Ising network of seven spins with a staggered mode

With Pauli matrices X, Y, Z, and no cut-off on the quanta, whose energy is the unit,
H = h + a†a + gV(a + a†), g = 0.3,
h = 0.5(X₁ + X₂ + X₃ + X₄ + X₅ + X₆ + X₇) − 0.25(Z₁Z₂ + Z₂Z₃ + Z₃Z₄ + Z₃Z₆ + Z₃Z₇ + Z₄Z₅ + Z₅Z₆ + Z₅Z₇),
V = Z₁ − Z₂ + Z₃ − Z₄ + Z₅ − Z₆ − Z₇.
Enclose the lowest energy E.

Bounds are rounded outwards (lower ones down, upper ones up). Gaps come from the printed numbers.

h has the lowest level −3.7897. With |A|² = A†A, dropping |a + gV|² leaves h − 0.09V² ≥ −4.421, where
V² = 7 − 2(Z₁Z₂ − Z₁Z₃ + Z₁Z₄ − Z₁Z₅ + Z₁Z₆ + Z₁Z₇ + Z₂Z₃ − Z₂Z₄ + Z₂Z₅ − Z₂Z₆ − Z₂Z₇ + Z₃Z₄ − Z₃Z₅ + Z₃Z₆ + Z₃Z₇ + Z₄Z₅ − Z₄Z₆ − Z₄Z₇ + Z₅Z₆ + Z₅Z₇ − Z₆Z₇).
The bound ignores the commutators
C = [h, V] = −i(Y₁ − Y₂ + Y₃ − Y₄ + Y₅ − Y₆ − Y₇),
D = [V, C] = −2(X₁ + X₂ + X₃ + X₄ + X₅ + X₆ + X₇),
C†C = 7 − 2(Y₁Y₂ − Y₁Y₃ + Y₁Y₄ − Y₁Y₅ + Y₁Y₆ + Y₁Y₇ + Y₂Y₃ − Y₂Y₄ + Y₂Y₅ − Y₂Y₆ − Y₂Y₇ + Y₃Y₄ − Y₃Y₅ + Y₃Y₆ + Y₃Y₇ + Y₄Y₅ − Y₄Y₆ − Y₄Y₇ + Y₅Y₆ + Y₅Y₇ − Y₆Y₇).

Eigenstates have ⟨[H, Va]⟩ = ⟨(C − V)a − gV²⟩ = 0. Adding cg times this and its adjoint turns the square into |a + g(1 − c)V − gcC|², and leaves h − g²[(1 + c²)V² − c(1 − c)D + c²C†C]. Its lowest level, a lower bound on E for any c, is at least −4.335 at c = 0.1, −4.314 at 0.15, −4.307 at 0.2, −4.315 at 0.25 and −4.340 at 0.3 (near the best of eleven values tried, 60 ms in all). For c = 0.2 the operator is
h − 0.0936V² + 0.0144D − 0.0036C†C = −0.6804 + 0.4712(X₁ + X₂ + X₃ + X₄ + X₅ + X₆ + X₇) + 0.0072(Y₁Y₂ − Y₁Y₃ + Y₁Y₄ − Y₁Y₅ + Y₁Y₆ + Y₁Y₇ + Y₂Y₃ − Y₂Y₄ + Y₂Y₅ − Y₂Y₆ − Y₂Y₇ + Y₃Y₄ − Y₃Y₅ + Y₃Y₆ + Y₃Y₇ + Y₄Y₅ − Y₄Y₆ − Y₄Y₇ + Y₅Y₆ + Y₅Y₇ − Y₆Y₇) − 0.0628(Z₁Z₂ + Z₂Z₃ + Z₃Z₄ + Z₃Z₆ + Z₃Z₇ + Z₄Z₅ + Z₅Z₆ + Z₅Z₇) − 0.1872(Z₁Z₃ − Z₁Z₄ + Z₁Z₅ − Z₁Z₆ − Z₁Z₇ + Z₂Z₄ − Z₂Z₅ + Z₂Z₆ + Z₂Z₇ + Z₃Z₅ + Z₄Z₆ + Z₄Z₇ + Z₆Z₇).

The adiabatic bound works with the coordinate q = (a + a†)/2 instead. The zero-point energy of an oscillator of frequency κ gives a†a ≥ (1 − κ²)q² − (1 − κ)/2, and what is left can be minimized at each q. The lowest level of h + 0.6qV is concave in q, so it lies above its chords, and its slope is at most 4.2 in size. At q = 0, ±0.4, …, ±2.8 it is at least −3.79, −3.989, −4.516, −5.317, −6.367, −7.624, −9.028, −10.524. With κ = 0.2 the worst piece is −2.167 − 2.625q + 0.96q² − 0.4, at q ≈ 1.367, so E ≥ −4.362. A finer and wider grid gives −4.336 at κ = 0.15, and a coherent state at q = 1 gives E ≤ −3.883.

Ritz gives −3.962 with 1 quantum, −4.031 with 2, −4.091 with 4 and −4.1163 with 8. From below, E ≥ x if every 128×128 pivot Fₙ = h + n − x − (n + 1)g²VFₙ₊₁⁻¹V is positive, where a completed square shows Fₙ ≥ n/2 for large n. With that and Ritz at 28 quanta, E is in [−4.1173381, −4.1173380] (0.6 s). Relative to the shift from h's level (≈ 0.328) the gaps are 93% (square), 58% (commutator) and 67% (adiabatic).

uncertified means | h | V² | D | C†C
lowest level at c = 0 | −3.21 | 13.42 | 12.55 | 3.57
at c = 0.2 | −3.04 | 15.24 | 12.17 | 3.25
Ritz state, with ⟨a†a⟩ ≈ 0.74 | −3.08 | 12.69 | 11.50 | 8.29

As g varies, with the lower bounds on the left:
g | square | commutator (c) | adiabatic (κ) | E | coherent state
0.075 | −3.815 | −3.807 (0.25) | −3.812 (0.96) | [−3.801, −3.800] | −3.789
0.15 | −3.895 | −3.861 (0.25) | −3.880 (0.82) | [−3.836, −3.835] | −3.789
0.225 | −4.058 | −3.979 (0.25) | −4.009 (0.6) | [−3.910, −3.909] | −3.789
0.3 | −4.421 | −4.307 (0.2) | −4.336 (0.15) | [−4.118, −4.117] | −3.883
0.45 | −8.404 | −8.391 (0.03) | −8.812 (0.05) | [−8.328, −8.327] | −8.310
0.6 | −15.875 | −15.870 (0.02) | −16.337 (0) | [−15.840, −15.839] | −15.830